Ground-state bootstrap of an anharmonic well in a magnetic field

A spinless particle of unit mass and charge moves in ℝ², with ħ = 1, in a uniform field B = 2 across the plane. H = ½(p − A)² + V, with A = ½B(−y, x) and
  V = 0.25(x² + y²) + (x² + y²)² − x²y² − 0.5(x³ − 3xy²) − x.
Bound the ground energy E₀ on both sides.

Bounds, including those on V and trial energies, are rounded outwards (lower ones down, upper ones up). Widths and growth factors come from the printed numbers.

Expanded,
  H = 0.5p_x² + 0.5p_y² − xp_y + yp_x + x⁴ + x²y² + y⁴ − 0.5x³ + 1.5xy² + 0.75x² + 0.75y² − x.
Means are averaged over the symmetry y → −y with complex conjugation. The equations of motion are
  i[H, x] = p_x + y
  i[H, y] = p_y − x
  i[H, p_x] = p_y − 4x³ − 2xy² + 1.5x² − 1.5y² − 1.5x + 1
  i[H, p_y] = −p_x − 2x²y − 4y³ − 3xy − 1.5y
and stationarity gives
  O = y: ⟨p_y⟩ − ⟨x⟩ = 0
  O = p_x: ⟨p_y⟩ − 4⟨x³⟩ − 2⟨xy²⟩ + 1.5⟨x²⟩ − 1.5⟨y²⟩ − 1.5⟨x⟩ + 1 = 0
  O = xy: ⟨xp_y⟩ + ⟨yp_x⟩ − ⟨x²⟩ + ⟨y²⟩ = 0
  O = xp_x: ⟨p_x²⟩ + ⟨xp_y⟩ + ⟨yp_x⟩ − 4⟨x⁴⟩ − 2⟨x²y²⟩ + 1.5⟨x³⟩ − 1.5⟨xy²⟩ − 1.5⟨x²⟩ + ⟨x⟩ = 0
  O = yp_y: ⟨p_y²⟩ − ⟨xp_y⟩ − ⟨yp_x⟩ − 2⟨x²y²⟩ − 4⟨y⁴⟩ − 3⟨xy²⟩ − 1.5⟨y²⟩ = 0
No operator lowers the ground energy, so ⟨O†[H, O]⟩ ≥ 0:
  O = x − iy: −⟨xp_y⟩ + ⟨yp_x⟩ + ⟨x²⟩ + ⟨y²⟩ + 1 ≥ 0
  O = p_x + ip_y: −⟨p_x²⟩ − ⟨p_y²⟩ + 4⟨x³p_y⟩ − 2⟨x²yp_x⟩ + 2⟨xy²p_y⟩ − 4⟨y³p_x⟩ − 1.5⟨x²p_y⟩ − 3⟨xyp_x⟩ + 1.5⟨y²p_y⟩ + 1.5⟨xp_y⟩ − 1.5⟨yp_x⟩ − ⟨p_y⟩ + 7⟨x²⟩ + 7⟨y²⟩ + 1.5 ≥ 0
  O = p_x − ip_y: ⟨p_x²⟩ + ⟨p_y²⟩ − 4⟨x³p_y⟩ + 2⟨x²yp_x⟩ − 2⟨xy²p_y⟩ + 4⟨y³p_x⟩ + 1.5⟨x²p_y⟩ + 3⟨xyp_x⟩ − 1.5⟨y²p_y⟩ − 1.5⟨xp_y⟩ + 1.5⟨yp_x⟩ + ⟨p_y⟩ + 7⟨x²⟩ + 7⟨y²⟩ + 1.5 ≥ 0
  O = p_x − ix: −⟨p_x²⟩ + ⟨xp_y⟩ − ⟨yp_x⟩ − 4⟨x⁴⟩ − 2⟨x²y²⟩ + 1.5⟨x³⟩ − 1.5⟨xy²⟩ + 4.5⟨x²⟩ + ⟨y²⟩ − 0.5⟨x⟩ + 1.25 ≥ 0
  O = p_y − iy: −⟨p_y²⟩ + ⟨xp_y⟩ − ⟨yp_x⟩ − 2⟨x²y²⟩ − 4⟨y⁴⟩ − 3⟨xy²⟩ + ⟨x²⟩ + 4.5⟨y²⟩ + 1.5⟨x⟩ + 1.25 ≥ 0
Products of x and p are Weyl-ordered.

The lowest Landau level and V ≥ −0.509, which a sum of squares proves, give E₀ ≥ 0.491. With mixed moments, H equals 1.4 + v†Gv, where the positive pivots of G's Gaussian elimination show that it is a sum of squares:
  v = (p_y, ip_x, y², x², iy, x, 1), G = [0.5, −0.26, 0, 0, −0.99, −0.5, 0; −0.26, 0.5, 0.56, 0.13, 0.5, 0.83, −0.33; 0, 0.56, 1, 0.5, −0.04, 0.75, −0.62; 0, 0.13, 0.5, 1, −0.01, −0.25, −0.44; −0.99, 0.5, −0.04, −0.01, 1.99, 0.96, 0.02; −0.5, 0.83, 0.75, −0.25, 0.96, 1.63, −0.37; 0, −0.33, −0.62, −0.44, 0.02, −0.37, 0.42], pivots ≈ 0.50, 0.36, 0.14, 0.31, 0.024, 0.017, 0.0089
So E₀ ≥ 1.4.

By themselves, squares O†O with O above weight 2 add nothing, since their leading terms can't cancel. They count in the rows that impose both ⟨O†O⟩ ≥ 0 and ⟨O†[H, O]⟩ ≥ 0. The weights are 1 for x and y and 2 for each momentum. The table has the least and greatest ⟨H⟩ that the constraints allow, for all O up to a weight, from exactly checked semidefinite duals. The width between them is relative to E₀ − min V ≈ 2.14.

constraints | free moments | lower | upper | width | seconds
squares only | 16 | 1.42 | none | — | 0.02
both, weight 2 | 13 | 1.42 | 2.15 | 0.34 | 0.04
both, weight 3 | 27 | 1.6294 | 1.652 | 0.011 | 0.1
both, weight 4 | 43 | 1.632164 | 1.63233 | 7.8×10⁻⁵ | 0.4
both, weight 5 | 70 | 1.63217687 | 1.63217709 | 1.0×10⁻⁷ | 2

A trial state with 46 oscillator states a mode gives E₀ ≤ 1.63217689. With constraints left out at weight 3, each bound's distance from the opposite end of the best interval, [1.63217687, 1.63217689], grows by the factor in brackets:

restriction | lower | upper
momenta appear in no product | 1.614 (×6.5) | 2.07 (×22)
no O above weight 2 mixes variables | 1.617 (×5.5) | 1.680 (×2.4)
⟨O†[H, O]⟩ ≥ 0 only to weight 2, stationarity kept | 1.42 (×76) | 2.15 (×26)
⟨O†O⟩ only to weight 2 | 1.42 (×76) | 2.13 (×25)

With ⟨H⟩ at most the trial state's energy, the constraints bound other means, beside uncertified values.

mean of | certified at weight 3 | an optimum with squares only
L = xp_y − yp_x | [0.0894, 0.0994] | 0.063
x² + y² | [0.5422, 0.5508] | 0.60
x | [0.292, 0.303] | 0.24
x² − y² | [0.103, 0.114] | 0.10
(x² + y²)² | [0.541, 0.554] | 0.43

The trial states (x + iy)ᵐ exp(−(x² + y²)/4v) have energies
  m = 0: 0.25/v + 1.5v + 7v² ≤ 1.803 at v = 0.23
  m = 1: 0.5/v − 1 + 3v + 21v² ≤ 2.938 at v = 0.21
At B = 0, weight 3 and a trial state put the ground energy in [1.3905, 1.3953], so the diamagnetic shift is in [0.23687, 0.24168]. In other fields, at weight 3:

B | E₀ | ⟨xp_y − yp_x⟩
1 | [1.452, 1.483] | [0.037, 0.056]
3 | [1.898, 1.915] | [0.153, 0.173]
4 | [2.2363, 2.2463] | [0.238, 0.256]